Band minimum with anisotropic spin–orbit coupling, in a hexagonal lattice with plane group p3m1

A spin-½ particle in the infinite plane has H = p² + p₁σy − 0.5 p₂σx + V, where p₁ and p₂ are the components of −i∇ along ∇x and across it (on the side of ∇y), and

V = 0.4 C₁ − 0.3 C₂
C₁ = sin x − sin y − sin(x − y)
C₂ = cos(2x − y) + cos(x − 2y) + cos(x + y)

The coordinates are the phases bᵢ·r of the cell's reciprocal basis, so ∇² = ∂x² + ∂x∂y + ∂y², with energies in units of ħ²b₁²/2m. Reciprocal vectors G = (h, j) have integer entries, and |G|² = h² + hj + j². Bound its least energy E₁ over all Bloch vectors.

Bounds are rounded outwards (lower ones down, upper ones up), and squared distances are rounded up. Percentages come from the printed numbers.

Term by term V ≥ −(0.4×3 + 0.3×3) = −2.1, and subdividing the cell proves V ≥ v = −1.94. First bound E₀, the least energy of p² + V, whose eigenfunction is positive and so fully symmetric.

function | t = p² | mean square
f₁ = 1 | 0 | 1
f₂ = cos x + cos y + cos(x − y) | 1 | 3/2
f₃ = sin x − sin y − sin(x − y) | 1 | 3/2
f₄ = cos(2x − y) + cos(x − 2y) + cos(x + y) | 3 | 3/2
f₅ = cos 2x + cos 2y + cos(2x − 2y) | 4 | 3/2
f₆ = sin 2x − sin 2y − sin(2x − 2y) | 4 | 3/2
f₇ = sin(3x − 2y) − sin(3x − y) + sin(2x − 3y) − sin(2x + y) − sin(x − 3y) + sin(x + 2y) | 7 | 3

C₁f₁ = f₃
C₂f₁ = f₄
Vf₁ = 0.4 f₃ − 0.3 f₄
C₁f₃ = (3/2) f₁ − f₂ + f₄ − (1/2) f₅
C₂f₃ = f₃ − f₆ − (1/2) f₇
Vf₃ = 0.6 f₁ − 0.4 f₂ − 0.3 f₃ + 0.4 f₄ − 0.2 f₅ + 0.3 f₆ + 0.15 f₇

Orthogonal to f₁ and f₃, p² + V ≥ t + v ≥ 1 − 1.94 = −0.94. So E = −1.061 is a lower bound if the Schur complement of p² + V − E on f₁ and f₃ is nonnegative. Each other function lowers that by at most the product of its couplings over t + v − E, which leaves [[a, b], [b, c]], with
a = 1.061 − 0.135/2.121 ≥ 0.9973
c = 2.6415 − 0.24/0.121 − 0.24/2.121 − 0.195/3.121 − 0.0675/6.121 ≥ 0.4713
|b| = |0.6 + 0.18/2.121| ≤ 0.6849
As a > 0 and ac ≥ b², E₀ ≥ −1.061. From above, f₁ + u f₃ has energy (1.2 u + 1.05 u²)/(1 + 1.5 u²), and u = −0.42 gives E₀ ≤ −0.252. More functions give −0.4027 ≤ E₀ ≤ −0.4026.

Without V the least energy is min [p² − |p|] = −0.25, so E₁ ≥ −2.190. Multiplying the minimizing spinor plane wave by that eigenfunction gives E₁ ≤ E₀ − 0.25 ≤ −0.652. Completing squares, H = (p₁ + 0.5σy)² + (p₂ − 0.25σx)² − 0.3125 + V. A gauge field, even a matrix one, can't bring the kinetic energy below that of the spinor's modulus, so this diamagnetic inequality gives E₁ ≥ E₀ − 0.3125 ≥ −0.716. Or give a share s of p² to the spin terms and the rest to V, and add the two parts' least energies. These rows include the best of s = 0.1, 0.2, …, 0.9:

s | spin part ≥ | lattice part ≥ | E₁ ≥
0.3 | −0.834 | −0.575 | −1.409
0.5 | −0.500 | −0.744 | −1.244
0.7 | −0.358 | −0.980 | −1.338

V's symmetries that keep the two axes, with the spin turned to match, and time reversal leave 1/4 of the zone, a quadrilateral with corners Γ = (0, 0), M = (1/2, 0), K = (1/3, 1/3) and K′ = (−1/3, 2/3). Keep 146 spinor waves, and use H ≥ p² − |p| − 1.94 on the rest, with |p| ≥ |G| − max |k|, in a Schur complement at energy 0.4, to get a lower matrix. Cut the domain into cells, and let μ be the lower matrix's least eigenvalue at k, which is at most the lowest band there. For any point c, μ − |k − c|² is concave in k, so its least value at the corners bounds the whole cell. With rounded entries, eight triangles give E₁ ≥ −0.734:

corners | μ there | c | squared distance to c | least difference
(−1/6, 1/3), (−1/12, 5/12), K′ | −0.657, −0.660, −0.679 | (−0.27, 0.54) | 0.033, 0.028, 0.013 | −0.692
(−1/6, 1/3), (1/6, 1/6), (−1/12, 5/12) | −0.657, −0.672, −0.660 | (0.03, 0.23) | 0.030, 0.015, 0.027 | −0.687
(−1/12, 5/12), (0, 1/2), K′ | −0.660, −0.661, −0.679 | (−0.2, 0.6) | 0.026, 0.030, 0.014 | −0.693
Γ, (1/6, 1/6), (−1/6, 1/3) | −0.651, −0.672, −0.657 | (0.03, 0.18) | 0.039, 0.018, 0.033 | −0.690
Γ, M, (1/6, 1/6) | −0.651, −0.685, −0.672 | (0.28, 0) | 0.079, 0.049, 0.022 | −0.734
(1/6, 1/6), (0, 1/2), (−1/12, 5/12) | −0.672, −0.661, −0.660 | (0.09, 0.31) | 0.016, 0.028, 0.023 | −0.689
(1/6, 1/6), K, (0, 1/2) | −0.672, −0.679, −0.661 | (0.2, 0.31) | 0.027, 0.022, 0.039 | −0.701
(1/6, 1/6), M, K | −0.672, −0.685, −0.679 | (0.36, 0.15) | 0.035, 0.022, 0.030 | −0.709

Ritz's value at (7/16, 1/8), found by the bisection below, gives E₁ ≤ −0.686769. The slack is the distance to the best upper bound, as a share of E₀ − E₁ ≈ 0.284. Now bisect the worst cell repeatedly, each half keeping its parent's bound if that is better. Here the corner values and distances aren't rounded.

method | E₁ ≥ | slack | time
diamagnetic | −0.716 | 10% | –
sharing, s = 0.5 | −1.244 | 196% | –
two triangles | −0.782 | 34% | 37 ms
eight triangles | −0.731 | 16% | 0.2 s
30 triangles | −0.68776 | 0.35% | 0.8 s
120 triangles | −0.686780 | 0.0039% | 2.7 s

So −0.686780 ≤ E₁ ≤ −0.686769. At Γ the band is at least −0.651, so the minimum isn't there. The spin terms gain between 1.13 and 1.14 times what they do without V. At other couplings:

spin–orbit terms times | E₀ − E₁ | without V | a near-best k
0.5 | [0.072, 0.073] | 0.063 | (0.25, 0)
1 | [0.284, 0.285] | 0.250 | (0.44, 0.13)
1.5 | [0.613, 0.614] | 0.563 | (0.24, 0)